Order of two Bloch levels at Γ in a body-centred cubic lattice with space group Ia3̄d

A particle in the infinite continuum has H = −∇² + V, with

V = C₁ − 2 C₂
C₁ = cos(2x + 2y) + cos(2x − 2y) + cyclic
C₂ = sin 3x sin 2y cos z − cos 3x sin y sin 2z + cyclic

Lengths are in units of a/2π and energies of (2πħ/a)²/2m, for a cube of side a. Reciprocal vectors G = (h, j, l) have integer entries with h + j + l even, and |G|² = h² + j² + l².

At Bloch vector k = (0, 0, 0), sector A is even under (x, y, z) → (−x, y, z + π), and odd under (x + π/2, −z + 3π/2, −y + π/2) and (x, y + π, −z). Sector B is even under (−x, y, z + π), and odd under (−z + π/2, y + π/2, −x + 3π/2) and (x + π, −y, z). Bound their lowest levels, E_A and E_B, and Δ = E_B − E_A. “+ cyclic” adds the two images, under x → y → z → x, of all the terms before it in its sum.

Bounds are rounded outwards (lower ones down, upper ones up), and each term in a sum's upper bound is rounded up. Percentages, and bounds on Δ for this V, come from the printed numbers.

Term by term V ≥ −(1×6 + 2×6) = −18, and subdividing the cell proves V ≥ v = −6.01.

Sector A has symmetrized waves of kinetic energy 2, 6, 10, …, of which 14 are needed.

function | kinetic energy t | mean square
f₁ = cos x cos y − sin x sin z | 2 | 1/2
f₂ = sin x cos 2y sin z + cos x cos y cos 2z | 6 | 1/4
f₃ = cos 3x cos y + sin 3x sin z | 10 | 1/2
f₄ = cos x cos 3y + sin x sin 3z | 10 | 1/2
f₅ = sin 3x cos 2y sin z − cos 3x cos y cos 2z | 14 | 1/4
f₆ = cos x cos 3y cos 2z − sin x cos 2y sin 3z | 14 | 1/4
f₇ = sin 4x sin y cos z | 18 | 1/8
f₈ = cos 3x cos 3y − sin 3x sin 3z | 18 | 1/2
f₉ = sin x cos 4y sin z − cos x cos y cos 4z | 18 | 1/4
f₁₀ = sin 4y sin 2z + sin 2y sin 4z | 20 | 1/2
f₁₁ = cos 3x cos 3y cos 2z + sin 3x cos 2y sin 3z | 22 | 1/4
f₁₂ = cos 2x sin 4y sin 2z − cos 2x sin 2y sin 4z | 24 | 1/4
f₁₃ = sin 4x sin 3y cos z − sin 4x sin y cos 3z | 26 | 1/4
f₁₄ = sin 3x cos 4y sin z + cos 3x cos y cos 4z | 26 | 1/4

C₁f₁ = (1/2) f₁ + 2 f₂ + (1/2) f₃ + (1/2) f₄ − f₅ + f₆ + (1/2) f₈
C₂f₁ = −(1/4) f₂ + (1/4) f₄ − (1/4) f₅ − (1/4) f₆ + (1/2) f₇ − (1/4) f₈ − (1/4) f₉ + (1/4) f₁₀ + (1/4) f₁₁ + (1/4) f₁₂ + (1/4) f₁₃ − (1/4) f₁₄
Vf₁ = 0.5 f₁ + 2.5 f₂ + 0.5 f₃ − 0.5 f₅ + 1.5 f₆ − f₇ + f₈ + 0.5 f₉ − 0.5 f₁₀ − 0.5 f₁₁ − 0.5 f₁₂ − 0.5 f₁₃ + 0.5 f₁₄

So f₁ has energy θ = 2 + 0.5 = 2.5, and squared couplings (after normalization) w₂ = 2.5²/2 = 3.125, w₃ = 0.5² = 0.25, w₅ = 0.5²/2 = 0.125, w₆ = 1.5²/2 = 1.125, w₇ = 1²/4 = 0.25, w₈ = 1² = 1, w₉ = 0.5²/2 = 0.125, w₁₀ = 0.5² = 0.25, w₁₁ = 0.5²/2 = 0.125, w₁₂ = 0.5²/2 = 0.125, w₁₃ = 0.5²/2 = 0.125 and w₁₄ = 0.5²/2 = 0.125. Orthogonal to f₁, H ≥ t + v ≥ 6 − 6.01 = −0.01. By the Schur complement, any E below −0.01 with Σ w/(t + v − E) ≤ θ − E is a lower bound. At E = −1 the sum is 3.125/0.99 + 0.25/4.99 + 1.25/8.99 + 1.375/12.99 + 0.25/14.99 + 0.125/16.99 + 0.125/18.99 + 0.25/20.99 ≤ 3.157 + 0.051 + 0.140 + 0.106 + 0.017 + 0.008 + 0.007 + 0.012 = 3.498, and θ − E = 3.5, so E_A ≥ −1. Temple's inequality gives nothing from f₁, since −0.01, the bound on the sector's second level, doesn't exceed θ. V averages 0 in f₂, so f₁ + u f₂ has energy (2.5 + 2.5 u + 3 u²)/(1 + 0.5 u²), and u = −0.59 gives E_A ≤ 1.77.

Sector B starts at t = 2, 4, 6, …, of which 14 are needed.

function | t | mean square
g₁ = sin x cos z | 2 | 1/4
g₂ = sin 2x sin y sin z + cos x cos y sin 2z | 6 | 1/4
g₃ = cos 2x sin 2y − sin 2y cos 2z | 8 | 1/2
g₄ = sin 3x cos z − sin x cos 3z | 10 | 1/2
g₅ = cos 2x sin 2y cos 2z | 12 | 1/8
g₆ = sin 3x cos 2y cos z + sin x cos 2y cos 3z | 14 | 1/4
g₇ = cos 3x cos y sin 2z − sin 2x sin y sin 3z | 14 | 1/4
g₈ = sin 2x sin 3y sin z − cos x cos 3y sin 2z | 14 | 1/4
g₉ = sin 4x sin y sin z − cos x cos y sin 4z | 18 | 1/4
g₁₀ = sin 3x cos 3z | 18 | 1/4
g₁₁ = cos 4x sin 2y + sin 2y cos 4z | 20 | 1/2
g₁₂ = cos 3x cos 3y sin 2z + sin 2x sin 3y sin 3z | 22 | 1/4
g₁₃ = cos 4x sin 2y cos 2z − cos 2x sin 2y cos 4z | 24 | 1/4
g₁₄ = sin 4x sin y sin 3z + cos 3x cos y sin 4z | 26 | 1/4

C₁g₁ = −(1/2) g₁ + (1/2) g₄ + g₆ + (1/2) g₁₀
C₂g₁ = (1/4) g₂ + (1/4) g₃ + (1/2) g₅ − (1/4) g₇ + (1/4) g₈ − (1/4) g₉ − (1/4) g₁₁ + (1/4) g₁₂ − (1/4) g₁₃ − (1/4) g₁₄
Vg₁ = −0.5 g₁ − 0.5 g₂ − 0.5 g₃ + 0.5 g₄ − g₅ + g₆ + 0.5 g₇ − 0.5 g₈ + 0.5 g₉ + 0.5 g₁₀ + 0.5 g₁₁ − 0.5 g₁₂ + 0.5 g₁₃ + 0.5 g₁₄

Here θ = 2 − 0.5 = 1.5, and w₂ = 0.5² = 0.25, w₃ = 0.5²×2 = 0.5, w₄ = 0.5²×2 = 0.5, w₅ = 1²/2 = 0.5, w₆ = 1² = 1, w₇ = 0.5² = 0.25, w₈ = 0.5² = 0.25, w₉ = 0.5² = 0.25, w₁₀ = 0.5² = 0.25, w₁₁ = 0.5²×2 = 0.5, w₁₂ = 0.5² = 0.25, w₁₃ = 0.5² = 0.25 and w₁₄ = 0.5² = 0.25. E must stay below 4 − 6.01 = −2.01. At E = −2.02 the sum is 0.25/2.01 + 0.5/4.01 + 0.5/6.01 + 0.5/8.01 + 1.5/10.01 + 0.5/14.01 + 0.5/16.01 + 0.25/18.01 + 0.25/20.01 + 0.25/22.01 ≤ 0.125 + 0.125 + 0.084 + 0.063 + 0.150 + 0.036 + 0.032 + 0.014 + 0.013 + 0.012 = 0.654, and θ − E = 3.52, so E_B ≥ −2.02. Temple fails, as −2.01 ≤ θ. V averages −1 in g₃, so g₁ + u g₃ has energy (1.5 − 2 u + 14 u²)/(1 + 2 u²), and u = 0.089 gives E_B ≤ 1.42.

So far −3.79 ≤ Δ ≤ 2.42, which leaves the order open. Now let P project on a sector's n functions of least kinetic energy, listed above or not. Ritz's upper bound ignores the rest. Schur's lower bound keeps the couplings to them, but lowers V to −6.01 among them. Aronszajn's lowers W = V + 6.01 ≥ 0 to WP(PWP)⁻¹PW, and also bounds the second level, which Temple's inequality needs.

sector | n | Ritz (upper) | Schur | Aronszajn | Temple | (upper − best lower)/splitting | time
A | 1 | 2.50 | −1.00 | −0.58 | −13.96 | 645% | 5 ms
A | 4 | 1.74 | 1.38 | 1.41 | 0.86 | 69% | 5 ms
A | 11 | 1.563 | 1.496 | 1.498 | 1.324 | 14% | 6 ms
A | 26 | 1.5153 | 1.5117 | 1.5118 | 1.4912 | 0.73% | 7 ms
A | 58 | 1.512336 | 1.512262 | 1.512263 | 1.511433 | 0.015% | 16 ms
A | 129 | 1.51226850 | 1.51226842 | 1.51226841 | 1.51226677 | 1.7×10⁻⁵% | 45 ms
B | 1 | 1.50 | −2.02 | −2.02 | no bound | 737% | 4 ms
B | 3 | 1.45 | 0.53 | 0.64 | −4.25 | 170% | 5 ms
B | 9 | 1.15 | 0.99 | 1.00 | 0.14 | 31% | 4 ms
B | 20 | 1.0382 | 1.0337 | 1.0339 | 0.9796 | 0.90% | 5 ms
B | 44 | 1.03489 | 1.03440 | 1.03441 | 1.02489 | 0.10% | 10 ms
B | 99 | 1.0344546 | 1.0344532 | 1.0344533 | 1.0344076 | 0.00027% | 26 ms

Hence −0.47781520 ≤ Δ ≤ −0.47781382, and B is lower. Among all the levels at this k (uncertified), E_A is shared by bands 8 to 10 and E_B is shared by bands 4 to 6.

First-order perturbation theory gives Δ = −1. Second order gives 2.5 − 3.125/4 − 0.25/8 − 1.25/12 − 1.375/16 − 0.25/18 − 0.125/20 − 0.125/22 − 0.25/24 ≈ 1.4612 for A, which is provably too low, by about 11% of |Δ|. For B it gives 1.5 − 0.25/4 − 0.5/6 − 0.5/8 − 0.5/10 − 1.5/12 − 0.5/16 − 0.5/18 − 0.25/20 − 0.25/22 − 0.25/24 ≈ 1.0234, which is provably too low, by about 2.3% of |Δ|.

With λV in place of V, the two unrounded second-order sums predict Δ ≈ −λ + 0.5622 λ².

λ | predicted | certified Δ
−1 | 1.56 | [1.43, 1.44]
0.25 | −0.215 | [−0.215, −0.214]
0.5 | −0.359 | [−0.359, −0.358]
1 | −0.438 | [−0.478, −0.477]
2 | 0.249 | [−0.393, −0.392]
4 | 5.00 | [−0.115, −0.114]